Barta bounds for the 5dσ level of LiHe⁴⁺ at R = 3

An electron in ℝ³ has H = −½Δ − 3/r_A − 2/r_B in atomic units, with A and B fixed 3 apart. With ξ = (r_A+r_B)/3 and η = (r_B−r_A)/3, 5dσ is f(ξ)g(η), where f has 2 nodes and g has 2 nodes. We enclose its energy E without any integral.

Bounds are rounded outwards (lower ones down, upper ones up). Gaps come from the printed bounds.

For E = −(2/9)p², 2r_Ar_B(H−E) acts on fg as the sum of
X = −(ξ²−1)∂² − 2ξ∂ + p²(ξ²−1) − 15ξ and Y = −(1−η²)∂² + 2η∂ + p²(1−η²) − 3η.
X's third eigenvalue α and Y's third β grow with p and cancel at 5dσ, so α + β ≥ 0 at some p proves E ≥ −(2/9)p². Barta's inequality, applied between the nodes, keeps them within the ranges of Xf/f and Yg/g for trial functions with the right numbers of nodes. These ratios have poles unless Xf and Yg vanish at the nodes.

From below, take p = 1.6088, t = (ξ−1)/(ξ+1) in [0,1), and f = (ξ+1)^(3.6619) e^(−1.6088ξ)h(t). Then Xf/f has the term (3.2176×4.6619 − 15)ξ ≥ 0.00012944, and the rest is −15.4444 − 13.4095t − [t(1−t)²h″ + (1 − 1.1114t − 6.3238t²)h′]/h. Put h = (t−0.16038)(t−0.4708)exp(∫v dt) with v ≈ 0.3173 − 0.0663t, which makes Xf vanish at 0.16038 and 0.4708. That makes the rest
−7.4025 − 0.1089t + 0.3281t² − 0.2769t³ + 0.0508t⁴ − 0.0044t⁵,
whose turning and end values are −7.4025 at t = 0, −7.4134 at 0.23, −7.4013 at 0.73 and −7.4138 at 1. Adding the ξ term's 0.00012944, α ≥ −7.414.
Put g = (η+0.4289)(η−0.7319)exp(∫v dη) with v = ℓ + (η+0.4289)(η−0.7319)(−0.0397), where ℓ ≈ 0.4759 + 0.3264η has the least degree that makes Yg vanish at −0.4289 and 0.7319. Then Yg/g = 2.5882 − 3η − 2.5882η² − (1−η²)(0.5769 + 0.2512η + 0.0758η² − 0.0269η³ + 0.0016η⁴) + 2η(0.4884 + 0.3385η − 0.0397η²) − (−5.4285 − 2.2602η − 1.3297η² + 0.1588η³), the last bracket coming from differentiating the factor (η+0.4289)(η−0.7319). That is
7.4398 − 0.0143η − 0.0804η² + 0.0398η³ + 0.0742η⁴ − 0.0269η⁵ + 0.0016η⁶,
whose turning and end values are 7.4364 at η = −1, 7.4185 at −0.76, 7.4404 at −0.08, 7.4175 at 0.69 and 7.4338 at 1. So β ≥ 7.417, α + β ≥ 0.003, and E ≥ −(2/9)(1.6088)² ≥ −0.57517. Here and below, coefficients are shown rounded, but each step and value uses the exact ones.

From above, take p = 1.6, and f = (ξ+1)^(3.68) e^(−1.6ξ)h(t). Then Xf/f has the term (3.2×4.68 − 15)ξ ≤ −0.024, and the rest is −15.456 − 13.5424t − [t(1−t)²h″ + (1 − 1.04t − 6.36t²)h′]/h. Put h = (t−0.163)(t−0.474)exp(∫v dt) with v ≈ 0.3293 − 0.0631t, which makes Xf vanish at 0.163 and 0.474. That makes the rest
−7.5406 − 0.1241t + 0.4195t² − 0.2813t³ + 0.0495t⁴ − 0.0040t⁵,
whose turning and end values are −7.5406 at t = 0, −7.5510 at 0.18 and −7.4810 at 1. Adding the ξ term's −0.024, α ≤ −7.505.
Put g = (η+0.43)(η−0.73)exp(∫v dη) with v = ℓ + (η+0.43)(η−0.73)(−0.04), where ℓ ≈ 0.4703 + 0.3157η has the least degree that makes Yg vanish at −0.43 and 0.73. Then Yg/g = 2.56 − 3η − 2.56η² − (1−η²)(0.5609 + 0.2365η + 0.0688η² − 0.0262η³ + 0.0016η⁴) + 2η(0.4828 + 0.3277η − 0.04η²) − (−5.4485 − 2.2306η − 1.2869η² + 0.16η³)
= 7.4477 − 0.0402η − 0.1256η² + 0.0227η³ + 0.0672η⁴ − 0.0262η⁵ + 0.0016η⁶,
whose turning and end values are 7.4346 at η = −1, 7.4243 at −0.82, 7.4508 at −0.16 and 7.3471 at 1. So β ≤ 7.451, α + β ≤ −0.054, and E ≤ −(2/9)(1.6)² ≤ −0.5688.

At p = 1.6088, α's floor −7.414 becomes −8.38 with the node 0.16038 at 0.15038, −13.19 with the node 0.16038 at 0.17038, −16.52 with the node 0.4708 at 0.4608 and −8.50 with the node 0.4708 at 0.4808. At p = 1.6088, β's floor 7.417 becomes 6.96 with the node −0.4289 at −0.4789, 6.78 with the node −0.4289 at −0.3789, 5.39 with the node 0.7319 at 0.6819, 6.06 with the node 0.7319 at 0.7819 and 7.34 without the coefficient −0.0397. Without (ξ+1)^(3.6619), Xf/f would fall like −11.7824ξ and give no bound.

Tuning p, the nodes and the polynomials in the two exponents, of the listed degrees in t and η, gives these bounds on E. It starts from a fit to the finite-difference results below. The slack is how far the floors lie under α and β at the true p.
degrees | lower | upper | gap/(−E) | slack under α, β | time
2, 2 | −0.5769 | −0.5716 | 0.92% | 0.007, 0.07 | 60 ms
2, 3 | −0.57502 | −0.57412 | 0.16% | 0.007, 0.01 | 60 ms
3, 4 | −0.57452 | −0.57437 | 0.026% | 0.0001, 0.001 | 70 ms
3, 5 | −0.574477 | −0.574459 | 0.0031% | 0.0001, 5×10⁻⁵ | 60 ms
4, 6 | −0.5744727 | −0.5744693 | 0.00059% | 2×10⁻⁵, 4×10⁻⁵ | 80 ms
5, 8 | −0.574470949 | −0.574470866 | 1.4×10⁻⁵% | <10⁻⁶, <10⁻⁶ | 0.1 s

Finite differences, uncertified, give E ≈ −0.574471 and α = −β ≈ −7.427, with f vanishing at t ≈ 0.161 and 0.471 and g vanishing at η ≈ −0.429 and 0.732.